Bounds on the magnetization curve of the spin-1/2 Heisenberg antiferromagnet on a modulated square lattice, J = (1/4, 1, 1/2, 3/4)

Spins 1/2 sit on an infinite square lattice with a periodic pattern of couplings. Its 2D cell has four sites (A1, A2, B1, B2), and A2(0,−1) is A2 shifted by (0,−1) cells. Each cell's eight bonds form four symmetry classes:
class 1, J₁ = 1/4: A1–A2, A1–A2(0,−1) (making chains)
class 2, J₂ = 1: A1–B1, A2–B2(1,0) (making dimers)
class 3, J₃ = 1/2: B1–B2, B1–B2(0,−1) (making chains)
class 4, J₄ = 3/4: A1–B1(1,0), A2–B2 (making dimers)
H = Σ J Sᵢ·Sⱼ − h Σ Sᶻᵢ counts each bond once, with ħ = 1. Bound the ground-state energy per site e at every h ≥ 0, and the field h* at which all spins become polarized.

Decimal bounds and ranges are rounded outwards (lower ends down, upper ends up). Gaps come from the rounded bounds.

Let c₁, c₂, c₃, c₄ be the mean of ⟨S·S⟩ over each class, and m that of ⟨Sᶻ⟩, which by site letter is m = (1/2)m(A) + (1/2)m(B). Then e = (1/8)c₁ + (1/2)c₂ + (1/4)c₃ + (3/8)c₄ − hm. A piece with total spin T has Tᶻ ≤ T, so any rising line under its levels, plotted against T, is an operator inequality in Tᶻ. Averaged over the piece's symmetry copies, it holds for these means in any state. S₁, S₂, … are a piece's spins as listed, and a sum of spins shares its letter with its quantum number.

The bond A1–A2 has levels −3/4, 1/4 at T = 0, 1, so c₁ ≥ max[−3/4, 2m(A) − 3/4].
The bond A1–B1 likewise gives c₂ ≥ max[−3/4, m(A) + m(B) − 3/4].
The bond B1–B2 likewise gives c₃ ≥ max[−3/4, 2m(B) − 3/4].
The bond A1–B1(1,0) likewise gives c₄ ≥ max[−3/4, m(A) + m(B) − 3/4].
(a) On the three-arm star {B1, A1, B2, A1(−1,0)}, K = S₂+S₃+S₄ and T = S₁+K give S₁·K = (1/2)T(T+1) − (1/2)K(K+1) − 3/8. Its lowest level for each T is −3/4, −5/4, 3/4 at T = 0, 1, 2, and Tᶻ averages to 2m(A) + 2m(B). So
  c₂ + c₃ + c₄ ≥ max[−5/4, 4m(A) + 4m(B) − 13/4].
(b) The three-arm star {A1, A2, B1, B1(1,0)} has the levels of (a), and Tᶻ averages to 2m(A) + 2m(B). So
  c₁ + c₂ + c₄ ≥ max[−5/4, 4m(A) + 4m(B) − 13/4].
(c) On the four-arm star {B1, A1, B2, A1(−1,0), B2(0,−1)}, K = S₂+S₃+S₄+S₅ and T = S₁+K give S₁·K = (1/2)T(T+1) − (1/2)K(K+1) − 3/8. Its lowest level for each T is −1, −3/2, 1 at T = 1/2, 3/2, 5/2, and Tᶻ averages to 2m(A) + 3m(B). So
  c₂ + 2c₃ + c₄ ≥ max[−3/2, 5m(A) + (15/2)m(B) − 21/4].

Minimizing e under these, with c₁ ≤ 1/4, c₂ ≤ 1/4, c₃ ≤ 1/4, c₄ ≤ 1/4, |m(A)| ≤ 1/2 and |m(B)| ≤ 1/2, gives a broken line:
h | optimal c₁, c₂, c₃, c₄ | optimal m(A), m(B) | e ≥
0 to 1/4 | 1/4, −3/4, 1/4, −3/4 | 1/2, −1/2 | −9/16
1/4 to 3/4 | −1/4, −1/2, −1/4, −1/2 | 0, 1/4 | −17/32 − (1/8)h
3/4 to 2 | −9/20, −2/5, −7/20, −2/5 | 3/20, 1/5 | −79/160 − (7/40)h
2 to 11/4 | 1/4, −1/6, −7/12, −1/6 | 1/2, 1/12 | −25/96 − (7/24)h
above 11/4 | 1/4, 1/4, 1/4, 1/4 | 1/2, 1/2 | 5/16 − (1/2)h
As e is concave in h, and its slope is at least −1/2, only the corners need proof, each by a positive combination of the inequalities:
  h = 0: e = (1/8)c₂ + (1/4)(c₂ + c₃ + c₄) + (1/8)(c₁ + c₂ + c₄) ≥ −3/32 − 5/16 − 5/32 = −9/16
  h = 1/4: e = (1/8)(c₂ − m(A) − m(B)) + (1/4)(c₂ + c₃ + c₄) + (1/8)(c₁ + c₂ + c₄) ≥ −3/32 − 5/16 − 5/32 = −9/16
  h = 3/4: e = (1/4)(c₂ − m(A) − m(B)) + (1/8)(c₄ − m(A) − m(B)) + (1/8)(c₁ + c₂ + c₄) + (1/8)(c₂ + 2c₃ + c₄) ≥ −3/16 − 3/32 − 5/32 − 3/16 = −5/8
  h = 2: e = (1/8)(c₁ − 2m(A)) + (7/16)(c₂ − m(A) − m(B)) + (1/8)(c₃ − 2m(B)) + (5/16)(c₄ − m(A) − m(B)) + (1/16)(c₂ + 2c₃ + c₄) ≥ −3/32 − 21/64 − 3/32 − 15/64 − 3/32 = −27/32
  h = 11/4: e = (1/4)(−m(A)) + (1/8)(c₁ − 2m(A)) + (1/2)(c₂ − m(A) − m(B)) + (1/4)(c₃ − 2m(B)) + (3/8)(c₄ − m(A) − m(B)) ≥ −1/8 − 3/32 − 3/8 − 3/16 − 9/32 = −17/16

Trial states give upper bounds. In the cone state the spins have azimuth 0° at A1, 180° at A2, 180° at B1, 0° at B2 in every cell, and one polar angle θ. So e ≤ −(5/16) sin²θ + (5/16) cos²θ − (1/2)h cos θ, which is least at cos θ = (2/5)h, up to 1.
State 1 has each class-2 bond at its lowest level with T = Tᶻ = 0: c₁ = 0, c₂ = −3/4, c₃ = 0, c₄ = 0 and m = 0, so e ≤ −3/8.
State 2 has all spins up: c₁ = 1/4, c₂ = 1/4, c₃ = 1/4, c₄ = 1/4 and m = 1/2, so e ≤ 5/16 − (1/2)h.

The pieces are added one at a time below. Gaps are relative to 0.375, the size of the trial energy at h = 0. The last column is what the inequalities allow once e is at most the trial energy, before that is rounded.
h | e ≥ from bonds | with (a) | with (b) | with (c) | e ≤ | gap | m over its saturated value
0 | −0.938 | −0.688 | −0.563 | −0.563 | −0.375 (state 1) | 50% | ≤ 0.47
0.5 | −0.938 | −0.688 | −0.605 | −0.594 | −0.375 (state 1) | 58% | ≤ 0.62
1 | −0.938 | −0.719 | −0.688 | −0.669 | −0.412 (cone) | 69% | ≤ 0.75
1.5 | −0.938 | −0.782 | −0.771 | −0.757 | −0.537 (cone) | 59% | ≤ 0.84
2 | −0.938 | −0.875 | −0.875 | −0.844 | −0.712 (cone) | 35% | 0.17 to 0.94
2.5 | −1.000 | −1.000 | −1.000 | −0.990 | −0.937 (state 2) | 14% | 0.37 to 1.00

Above h = 11/4 the lower bound equals the polarized state's energy, so h* ≤ 11/4. The cone is lower than that state up to h = 5/2. Small tilts εu, with u = −3, 3, 4, −4 on A1, A2, B1, B2, do better. As Σ(uᵢ − uⱼ)² is 72, 98, 128 and 98 by class, they change a cell's energy by ε²/2 times hΣSᵢuᵢ² − ΣJSᵢSⱼ(uᵢ − uⱼ)² = 25h − 507/8, which is negative for h < 507/200. So 2.535 ≤ h* ≤ 2.750.